Local energies of the spin-½ Ising J₁–J₃ chain with a field along x and a field along z

Each site n ∈ ℤ has a spin Sₙ of length ½ (ħ = 1), and

H = Σₙ [−SᶻₙSᶻₙ₊₁ + 0.5 SᶻₙSᶻₙ₊₃ − 0.5 Sˣₙ − 0.75 Sᶻₙ].

Bound the ground-state energy per site, e, by Barta's inequality with Jastrow functions.

Bounds are rounded outwards (lower ones down, upper ones and ⟨H⟩ up), but a fraction's decimal after ≈ is rounded to the nearest. Gaps come from the printed bounds.

No off-diagonal element in the z basis is positive. The ground state is then nonnegative, so for any ψ > 0, e is an average of the local energy Hψ/ψ per site over configurations, and at least its minimum.

For ψ = 1 the local energy is −0.75 on the repeated pattern ↑, 0 on ↓, −0.125 on ↑↓, −1/6 on ↑↑↓, −0.4375 on ↑↑↑↓ and −0.25 on ↑↑↓↓, and a search of all patterns finds nothing lower than −0.75.

For ψ = Πₙ u^(Sᶻₙ), lowering Sᶻₙ multiplies ψ by u⁻¹.

pattern | local energy | at u = 5/2
↑ | −0.5 − 0.25u⁻¹ | −0.6000
↓ | 0.25 − 0.25u | −0.3750
↑↓ | 0.125 − 0.125(u⁻¹ + u) | −0.2375
↑↑↓ | 1/12 − (1/6)u⁻¹ − (1/12)u | −0.1917
↑↑↑↓ | −0.1875 − 0.1875u⁻¹ − 0.0625u | −0.4188
↑↑↑↓↓↓ | −5/24 − 0.125(u⁻¹ + u) | −0.5708

Each piece of the local energy depends on at most four consecutive spins, so a configuration is a path through overlapping words, and the lowest is a cycle. The table shows a few, including the lowest from a search of them all, the pattern ↑, so e ≥ −0.6. In units of 1/40, the pieces that depend on a word's last spin and on none later add up to −24 on ↑↑↑↑, −5 on ↑↑↑↓, −4 on ↑↑↓↑, −25 on ↑↑↓↓, −24 on ↑↓↑↑, −5 on ↑↓↑↓, −4 on ↑↓↓↑, −25 on ↑↓↓↓, −34 on ↓↑↑↑, 5 on ↓↑↑↓, −14 on ↓↑↓↑, −15 on ↓↑↓↓, −34 on ↓↓↑↑, 5 on ↓↓↑↓, −14 on ↓↓↓↑, −15 on ↓↓↓↓. With V equal to 0 on ↑↑↑, −12 on ↑↑↓, −10 on ↑↓↑, −11 on ↑↓↓, −10 on ↓↑↑, −2 on ↓↑↓, −20 on ↓↓↑, −10 on ↓↓↓, adding V(word without its first spin) − V(word without its last) brings each to −24 or more.

For ψ = Πₙ u^(Sᶻₙ) v^(2 SᶻₙSᶻₙ₊₁), lowering Sᶻₙ multiplies ψ by u⁻¹ v^(−2Sᶻₙ₋₁ − 2Sᶻₙ₊₁).

pattern | local energy | at u = 8/3, v = 4/3
↑ | −0.5 − 0.25u⁻¹v⁻² | −0.5527
↓ | 0.25 − 0.25uv⁻² | −0.1250
↑↓ | 0.125 − 0.125(u⁻¹v² + uv²) | −0.5509
↑↑↓ | 1/12 − (1/6)u⁻¹ − (1/12)uv² | −0.3742
↑↑↑↓ | −0.1875 − 0.0625(u⁻¹v⁻² + uv²) − 0.125u⁻¹ | −0.5439
↑↑↑↓↓↓ | −5/24 − (1/24)(u⁻¹v⁻² + uv⁻²) − (1/12)(u⁻¹ + u) | −0.5331

With words of four spins, the search finds no cycle below the pattern ↑, so e ≥ −283/512 ≈ −0.5527.

A matrix-product state of bond dimension 16 gives e ≤ −0.549774. Each row below optimizes one factor for every product of z components of its type. The factors printed above were simplified, so a row of the same type can do better. A gap is the distance to −0.549774 as a fraction of |e| ≈ 0.549774.

products | factors | e ≥ | gap | some lowest patterns | ⟨H⟩ in ψ | time
one site | 1 | −0.593 | 7.9% | ↑, ↑↑↑↓↓↓ | −0.519 | 0.01 s
pairs, distance ≤ 1 | 2 | −0.5520 | 0.40% | ↑, ↑↓, ↑↑↑↓↓↓ | −0.54933 | 0.01 s
pairs, distance ≤ 2 | 3 | −0.5510 | 0.22% | ↑, ↑↓, ↑↑↑↓ | −0.54944 | 0.01 s
pairs, distance ≤ 3 | 4 | −0.55027 | 0.090% | ↑, ↑↑↓, ↑↑↑↑↑↓ | −0.54973 | 0.02 s
pairs, distance ≤ 4 | 5 | −0.55025 | 0.087% | ↑, ↑↑↓, ↑↑↑↓ | −0.54973 | 0.02 s
pairs, distance ≤ 5 | 6 | −0.55025 | 0.087% | ↑, ↑↑↓, ↑↑↑↓ | −0.54973 | 0.04 s
pairs, distance ≤ 6 | 7 | −0.55021 | 0.079% | ↑, ↑↑↓, ↑↑↑↓ | not computed | 0.1 s
degree ≤ 4, distance ≤ 4 | 15 | −0.54988 | 0.019% | ↑, ↑↓, ↑↑↓ | −0.54977 | 0.2 s
degree ≤ 4, distance ≤ 5 | 26 | −0.54988 | 0.019% | ↑, ↑↓, ↑↑↓ | −0.54977 | 0.6 s

So local energies and that state give −0.54988 ≤ e ≤ −0.549774. The lower bound comes from the optimized factors of the row “degree ≤ 4, distance ≤ 4”, by a separate certificate that is not printed. For comparison, locally translation-invariant density matrices on six spins give e ≥ −0.549874 (0.1 s). Altogether, with those density matrices, −0.549874 ≤ e ≤ −0.549774.